The best shape of cluster for the Hubbard model on the triangular lattice at n = 1

Spin-½ electrons move on an infinite two-dimensional lattice. The bond vectors, in the lattice basis, are (1,0), (0,1), (1,1). Each site has six bonds.

  H = −Σ_bonds t T_ij + Σ_sites U d_i,

with T_ij = Σ_σ (c†_iσ c_jσ + h.c.), n_i = n_i↑ + n_i↓ and d_i = n_i↑ n_i↓. Here t = 1 and U = 4. There is n = 1 electron per site, and e is the ground-state energy per site.

Which of these clusters of five sites gives the highest lower bound on e? Sites are named by position, so 10 is the site at (1,0).
  (a) 01 02 10 11 22
  (b) 00 01 10 12 21
  (c) 00 01 02 10 12
  (d) 00 01 02 11 22
  (e) 00 01 02 10 11
  (f) 00 01 10 11 22
  (g) 00 01 11 21 22
  (h) 00 01 02 11 12

Bounds are rounded outwards (lower ones down, upper ones up). Gaps come from the printed numbers.

Averaging a ground state over the lattice's symmetries keeps its energy and gives equivalent terms equal means. So if a cluster operator h has the same total coefficient, for each type of term, as one cell of H − μ Σ n_i, then e − μ = ⟨h⟩, which is at least the lowest level λ of h over all sectors of particle number and Sᶻ. Each bound has its own best μ, and a cluster's means refer to a mixture of the lowest states of h with the right density. A cell has three bonds, so with the sites numbered as listed, equal weights are:
cluster | bonds | shape | weight of a bond | of a site
(a) | 12 14 34 45 | tree | 3/4 | 1/5
(b) | 12 13 24 35 | path | 3/4 | 1/5
(c) | 12 14 23 25 35 | triangle, two dangling sites | 3/5 | 1/5
(d) | 12 14 23 24 45 | triangle, two dangling sites | 3/5 | 1/5
(e) | 12 14 15 23 25 45 | two triangles, one dangling site | 1/2 | 1/5
(f) | 12 13 14 24 34 45 | two triangles, one dangling site | 1/2 | 1/5
(g) | 12 13 23 34 35 45 | two triangles | 1/2 | 1/5
(h) | 12 14 23 24 25 35 45 | three triangles | 3/7 | 1/5

Upper bounds come from trial states. Uncorrelated sites, filled at random so as to minimize just the on-site terms, have energy 0. A Hartree–Fock state with no appreciable local spins and about equal densities on all sites gives e ≤ −0.9764. Separate strips holding 5/6 of the bonds, in matrix-product states of bond dimension 50, give e ≤ −0.8458. A gap is the distance from a lower bound to −0.9764, relative to the energy 0.9764 gained over the uncorrelated sites.

Each bound is at its best μ. N lists the particle numbers in one optimal mixture, with uncertified probabilities.
cluster | equal weights | optimized weights | gap | N | seconds
(a) | −3.1159 | −2.6056 | 167% | 3 (0.068), 4 (0.031), 5 (0.739), 6 (0.148), 7 (0.010), others (0.004) | 0.2
(b) | −3.2544 | −3.0989 | 217% | 4 (0.064), 5 (0.872), 6 (0.064) | 0.1
(c) | −2.6459 | −2.1926 | 125% | 4 (0.106), 5 (0.787), 6 (0.107) | 0.2
(d) | −2.6519 | −2.1872 | 124% | 5 | 0.2
(e) | −2.1617 | −1.8638 | 91% | 4 (0.146), 5 (0.708), 6 (0.146) | 0.2
(f) | −2.1732 | −1.8605 | 91% | 4 (0.164), 5 (0.672), 6 (0.164) | 0.2
(g) | −2.1950 | −2.1289 | 118% | 5 | 0.1
(h) | −1.9710 | −1.8280 | 87% | 5 | 0.2

Cluster (h) is best either way. Here a cluster with more bonds always gives the better optimized bound. Reweighting helps (a) most, by 0.5103.

The weights of (b), at μ = 2, round to
  h = −2.03(T_12 + T_13)/2 − 0.97(T_24 + T_35)/2 + 1.53 d_1 + 2.54(d_2 + d_3)/2 − 0.07(d_4 + d_5)/2 − 0.77 n_1 − 1.27(n_2 + n_3)/2 + 0.04(n_4 + n_5)/2.
With 0, 1, 2, … electrons the lowest levels are about 0.00, −2.19, −3.97, −4.64, −5.100, −5.099, −5.097, −4.63, −3.96, −2.19, 0.00. The proved minimum gives e ≥ −5.1005 + 2 = −3.1005. A separate certificate, not shown, has less rounded coefficients, and its own minimum over all particle numbers gives −3.0989.

The weights of (f), at μ = 3.1, round to
  h = −1.07(T_12 + T_13)/2 − 0.69 T_14 − 1.16(T_24 + T_34)/2 − 0.08 T_45 + 1.25 d_1 + 1.18(d_2 + d_3)/2 + 1.51 d_4 + 0.06 d_5 − 1.12 n_1 − 0.73(n_2 + n_3)/2 − 1.24 n_4 − 0.01 n_5.
The levels are about 0.00, −2.47, −4.59, −4.88, −4.961, −4.961, −4.960, −4.84, −4.18, −3.27, −2.20. The proved minimum gives e ≥ −4.9614 + 3.1 = −1.8614. A separate certificate with less rounded coefficients gives −1.8605.

For (h), at μ = 3.24, h is the sum over rows of the coefficient times the average of the operators.
operators | equal share | mean at equal shares (uncertified) | optimized coefficient, rounded
T_ij, total −3:
  T_12, T_23 | 2/7 | 1.07 | −0.62
  T_14, T_35 | 2/7 | 1.10 | −0.58
  T_24, T_25 | 2/7 | 0.63 | −1.22
  T_45 | 1/7 | 0.77 | −0.58
d_i, total 4:
  d_1, d_3 | 2/5 | 0.23 | 0.75
  d_2 | 1/5 | 0.14 | 1.38
  d_4, d_5 | 2/5 | 0.18 | 1.87
n_i, total −3.24:
  n_1, n_3 | 2/5 | 1.07 | −0.46
  n_2 | 1/5 | 0.85 | −1.24
  n_4, n_5 | 2/5 | 1.00 | −1.54
The levels are about 0.00, −2.29, −4.27, −4.68, −5.00, −5.068, −5.065, −4.72, −4.17, −3.34, −2.48. The proved minimum gives e ≥ −5.0681 + 3.24 = −1.8281. A separate certificate with less rounded coefficients gives −1.8280. Equal weights let ⟨T_14⟩ exceed ⟨T_24⟩ by 0.47, and the optimum brings both to about 0.86.

The gap 0.8516 of (h) splits among the terms of H by the difference of their uncertified means:
term | coefficient per site | mean in the bound | in the best trial state | part of the gap
T_ij | −3 | 0.859 | 0.659 | 0.600
d_i | 4 | 0.187 | 0.250 | 0.252

Two shapes can share H, each adding its own λ. Pairing (h) with (a), (b), (c), (d), (e), (f) or (g) gains nothing at this precision.

Result: −1.8280 ≤ e ≤ −0.9764, a gap of 87%. The lower bound comes from the separate certificate for cluster (h).

With U tripled, the optimized bounds become (a) −1.5295, (b) −1.8609, (c) −1.1834, (d) −1.1483, (e) −0.9309, (f) −0.8929, (g) −1.0276 and (h) −0.8207, so the lead is unchanged.